12 + 5 unequal charges on the sphere S² with the logarithmic repulsion −ln r

17 classical particles lie on the unit sphere in ℝ³: 12 of kind A with charge q = 1 and 5 of kind B with charge q = 10. A pair at chord distance r has the energy qq′ times −ln r. Enclose the lowest total energy E₀.

Bounds are rounded outwards (lower ones down, upper ones up). Unless stated otherwise, gaps come from the printed bounds, and shares of the gap are rounded so that they add up.

With t = x·y = 1 − r²/2, two unit charges have f(t) = −½ ln(2 − 2t). The zonal polynomials of S² are P₁ = t, P₂ = (3t² − 1)/2, P₃ = (5t³ − 3t)/2, P₄ = (35t⁴ − 30t² + 3)/8, … By the addition theorem, Σ_ij z_i z_j P_k(t_ij) ≥ 0 for any weights z.

First take z = q. Then any h = Σ c_k P_k ≤ f with c₁, c₂, … ≥ 0 gives E₀ ≥ [3844c₀ − 512h(1)]/2, as Σq = 62 and Σq² = 512. That is the Delsarte–Yudin problem for M = 961/128 ≈ 7.508 equal particles. If their low multipoles vanished, a particle's partners would have Σ t^j = M⟨t^j⟩ − 1, with the uniform average ⟨t^j⟩, that is −1, 1.5026, −1, 0.5016, … The best h of degree m touches f at the nodes t of their Gauss or Radau rule, with weights w, and proves 256 Σ w f. The table uses the unrounded t and w.
m | t (w) | f(t) | lower bound
1 | −0.154 (6.51) | −0.4180 | −696.5
2 | −1 (1.46), 0.091 (5.05) | −0.6931, −0.2987 | −645.2
3 | −0.759 (2.35), 0.189 (4.16) | −0.6289, −0.2420 | −636.1

A single h touches f at the same t for all pairs, whatever their charges. Instead give pairs of the kinds a and b their own h_ab = c_ab + Σ G_k[a, b] P_k ≤ f. If the matrices G_k are positive semidefinite, each multipole term T_k = ½ Σ_ij q_i q_j G_k[a_i, a_j] P_k(t_ij) is nonnegative, and E is a constant plus Σ_pairs qq′(f − h_ab) + Σ T_k. A certificate of degree 4, checked in interval arithmetic, is
h_AA = −0.23689 + 0.6903 P₁ + 0.3292 P₂ + 0.2023 P₃ + 0.107 P₄
h_AB = −0.247 + 0.6066 P₁ + 0.2142 P₂ + 0.0685 P₃ + 0.0097 P₄
h_BB = −0.27723 + 0.5331 P₁ + 0.1394 P₂ + 0.0232 P₃ + 0.0009 P₄
The G_k pass an exact positivity test, with determinants 3.5×10⁻⁵, 8.8×10⁻⁶, 1.1×10⁻⁶, 2.2×10⁻⁶. The constant is qq′c_ab for each pair, less ½q² Σ_k G_k[a, a] for each particle:
E₀ ≥ 66 × (−0.23689) + 600 × (−0.247) + 1000 × (−0.27723) − 6 × 1.3288 − 250 × 0.6966 = −623.18754.

Semidefinite programs give the best certificates. The middle columns are the dual optimum's nearest shell with at least 0.05 partners, as t (partners), and are uncertified.
degree | A around A | A around B | B around B | lower bound | seconds
1 | 0.104 (11) | −0.05 (12) | −0.232 (4) | −693.0 | 0.05
2 | 0.473 (10.3) | 0.245 (8.51) | −0.055 (3.34) | −639.1 | 0.1
4 | 0.794 (6.49) | 0.369 (6.44) | −0.022 (3.2) | −623.13 | 0.1
5 | 0.818 (5.24) | 0.413 (6.14) | −0.026 (3.15) | −621.64 | 0.2
7 | 0.865 (3.78) | 0.481 (4.79) | −0.031 (3.24) | −619.598 | 0.2
12 | 0.887 (2.21) | 0.507 (5.14) | −0.035 (2.87) | −619.127 | 0.4
20 | 0.887 (2.13) | 0.507 (5.24) | −0.034 (2.8) | −619.124 | 0.9

The best of 800 numerical descents (point group C2) has its nearest pairs in these ranges (up to four in a row).
pairs | t (partners) | energy of all such pairs
A around A | 0.92 to 0.76 (2.5), 0.53 to 0.41 (1), 0.003 to −0.02 (1), −0.3 to −0.4 (3.17) | −13.756
A around B | 0.56 to 0.47 (5.2), 0.18 (0.4), 0.11 to 0.1 (0.8), 0.04 to −0.04 (1.6) | −165.204
B around B | 0.004 to −0.003 (2.4), −0.36 (0.8), −0.74 (0.4), −1 (0.4) | −439.886
So −619.124 ≤ E₀ ≤ −618.846. Relative to the correlation energy (the 297.1 saved over random positions), the gap is 5.8% with a single h of degree 3, and with matrices 25% at degree 1, 6.8% at 2, 1.4% at 4, 0.94% at 5, 0.25% at 7, 0.095% at 12 and 0.094% at 20.

From unrounded values, the last gap comes from T₅ (20%), f − h on AB pairs (13%), T₆ (11%), f − h on AA pairs (10%) and other terms, each no larger (46% in all). In the degree-20 certificate, the top eigenvectors of G₁, G₂, …, times the charges, weight a B 8.53, 5.98, 3, 0.35, −1.38, −1.87, −1.24, 0.06 times as much as an A, against the charge ratio 10.